Three lower bounds compared for a sextic potential in four dimensions

(a) A particle in four dimensions has H = −∇² + V with V = 9r⁶ + 4r⁴ + r²/2 (ħ²/2m = 1). E₀ is its lowest energy. Bound E₀ by a solvable potential, by a factorization and by Temple's inequality.
(b) As in (a), with V = 9r⁶ + 4r⁴ + 4r².

Bounds are rounded outwards (lower ones down, upper ones up), and energy variances are rounded up. Gaps, percentages and ratios of misses come from the rounded numbers as printed.

(a) The ground state has no node, so work among radial states. Here ∇²ψ = ψ″ + 3ψ′/r, with weight r³.

The harmonic potential V₀ = 16r² has levels eₙ = 4(4n + 4). Since
  V − V₀ + 6 = 9r⁶ + 4r⁴ − 31r²/2 + 6 = 9r²(r² − 2/3)² + 16(r² − 39/64)² + 15/256 ≥ 0
min–max gives E₀ ≥ 16 − 6 = 10.

For real W(r), integrating ‖ψ′ + Wψ‖² by parts gives H = A†A + U, with A = d/dr + W and U = V + div W − W², where div W = W′ + 3W/r (it is enough to treat ψ that vanish near r = 0). As A†A ≥ 0, E₀ ≥ inf U, and a number lies under U if the difference can be written with no negative term. With W = br³ + ar, U = (9 − b²)r⁶ + (4 − 2ab)r⁴ + (−a² + 6b + 1/2)r² + 4a, and inf U is largest near a = 3.04 and b = 1.89. For W = 15r³/8 + 49r/16,
  div W = 45r²/4 + 49/4 and W² = 225r⁶/64 + 735r⁴/64 + 2401r²/256
  U = 351r⁶/64 − 479r⁴/64 + 607r²/256 + 49/4
  U − 303/25 = 351r⁶/64 − 479r⁴/64 + 607r²/256 + 13/100 = (r² − 7/10)²(351r²/64 + 157/3040) + (27/190)(r² − 103/120)² ≥ 0
so E₀ ≥ 303/25 = 12.12.

Let E₁ be the next level in this sector. The harmonic potential V₀ = 25r² has levels eₙ = 5(4n + 4). Since
  V − V₀ + 13 = 9r⁶ + 4r⁴ − 49r²/2 + 13 = 9r²(r² − 1)² + 22(r² − 67/88)² + 87/352 ≥ 0
min–max gives E₁ ≥ 40 − 13 = 27. If E₁ ≥ ρ, then (H − E₀)(H − ρ) ≥ 0, so a state of mean energy η < ρ and variance σ² gives Temple's bounds η − σ²/(ρ − η) ≤ E₀ ≤ η.

For ψ = φ = e^(−5r²/2), (H − 20)ψ = (9r⁶ + 4r⁴ − 49r²/2)φ. Averaging over the normalized φ², ⟨rⁿ⁺²⟩/⟨rⁿ⟩ = (n + 4)/10, so ⟨r²⟩ = 2/5, ⟨r⁴⟩ = 6/25, ⟨r⁶⟩ = 24/125, ⟨r⁸⟩ = 24/125, ⟨r¹⁰⟩ = 144/625 and ⟨r¹²⟩ = 1008/3125. Then
  (ψ, (H − 20)ψ) = ⟨9r⁶ + 4r⁴ − 49r²/2⟩ = 216/125 + 24/25 − 49/5 = −889/125
  ‖(H − 20)ψ‖² = ⟨81r¹² + 72r¹⁰ − 425r⁸ − 196r⁶ + 2401r⁴/4⟩ = 81648/3125 + 10368/625 − 408/5 − 4704/125 + 7203/50 = 422151/6250
so η = 20 − 889/125 = 1611/125 and σ² = 422151/6250 − (889/125)² < 17. Thus E₀ ≥ 1611/125 − 17/(27 − 1611/125) > 11.68.

So 12.12 ≤ E₀ ≤ 12.89, a gap of 6.2% of the zero-point energy. Numerically (uncertified) E₀ ≈ 12.435. On the same scale the lower bounds 10.00, 12.12 and 11.68 miss it by 20%, 2.5% and 6.1%, and the upper by 3.7%. Here the factorization comes 0.755/0.315 ≈ 2.4 times closer than Temple's inequality.

(b) The harmonic potential V₀ = 16r² has levels eₙ = 4(4n + 4). Since
  V − V₀ + 4 = 9r⁶ + 4r⁴ − 12r² + 4 = 9r²(r² − 2/3)² + 16(r² − 1/2)² ≥ 0
min–max gives E₀ ≥ 16 − 4 = 12.

With W = br³ + ar, U = (9 − b²)r⁶ + (4 − 2ab)r⁴ + (−a² + 6b + 4)r² + 4a, and inf U is largest near a = 3.43 and b = 1.73. For W = 17r³/10 + 69r/20,
  div W = 51r²/5 + 69/5 and W² = 289r⁶/100 + 1173r⁴/100 + 4761r²/400
  U = 611r⁶/100 − 773r⁴/100 + 919r²/400 + 69/5
  U − 41/3 = 611r⁶/100 − 773r⁴/100 + 919r²/400 + 2/15 = (r² − 2/3)²(611r²/100 + 7/24) + (1/8)(r² − 7/60)² + 173/86400 ≥ 0
so E₀ ≥ 41/3 > 13.66.

The harmonic potential V₀ = 25r² has levels eₙ = 5(4n + 4). Since
  V − V₀ + 49/5 = 9r⁶ + 4r⁴ − 21r² + 49/5 = (r² − 3/4)²(9r² + 139/8) + r⁴/8 + 17/640 ≥ 0
min–max gives E₁ ≥ 40 − 49/5 = 151/5.

For ψ = φ = e^(−5r²/2), (H − 20)ψ = (9r⁶ + 4r⁴ − 21r²)φ. Averaging over the normalized φ², ⟨rⁿ⁺²⟩/⟨rⁿ⟩ = (n + 4)/10, so ⟨r²⟩ = 2/5, ⟨r⁴⟩ = 6/25, ⟨r⁶⟩ = 24/125, ⟨r⁸⟩ = 24/125, ⟨r¹⁰⟩ = 144/625 and ⟨r¹²⟩ = 1008/3125. Then
  (ψ, (H − 20)ψ) = ⟨9r⁶ + 4r⁴ − 21r²⟩ = 216/125 + 24/25 − 42/5 = −714/125
  ‖(H − 20)ψ‖² = ⟨81r¹² + 72r¹⁰ − 362r⁸ − 168r⁶ + 441r⁴⟩ = 81648/3125 + 10368/625 − 8688/125 − 4032/125 + 2646/25 = 146238/3125
so η = 20 − 714/125 = 1786/125 and σ² = 146238/3125 − (714/125)² < 14.2. Thus E₀ ≥ 1786/125 − 14.2/(151/5 − 1786/125) > 13.39.

So 13.66 ≤ E₀ ≤ 14.29, a gap of 4.5% of the zero-point energy. Numerically (uncertified) E₀ ≈ 14.002. On the same scale the lower bounds 12.00, 13.66 and 13.39 miss it by 14%, 2.4% and 4.4%, and the upper by 2.1%. Here the factorization comes 0.612/0.342 ≈ 1.8 times closer than Temple's inequality.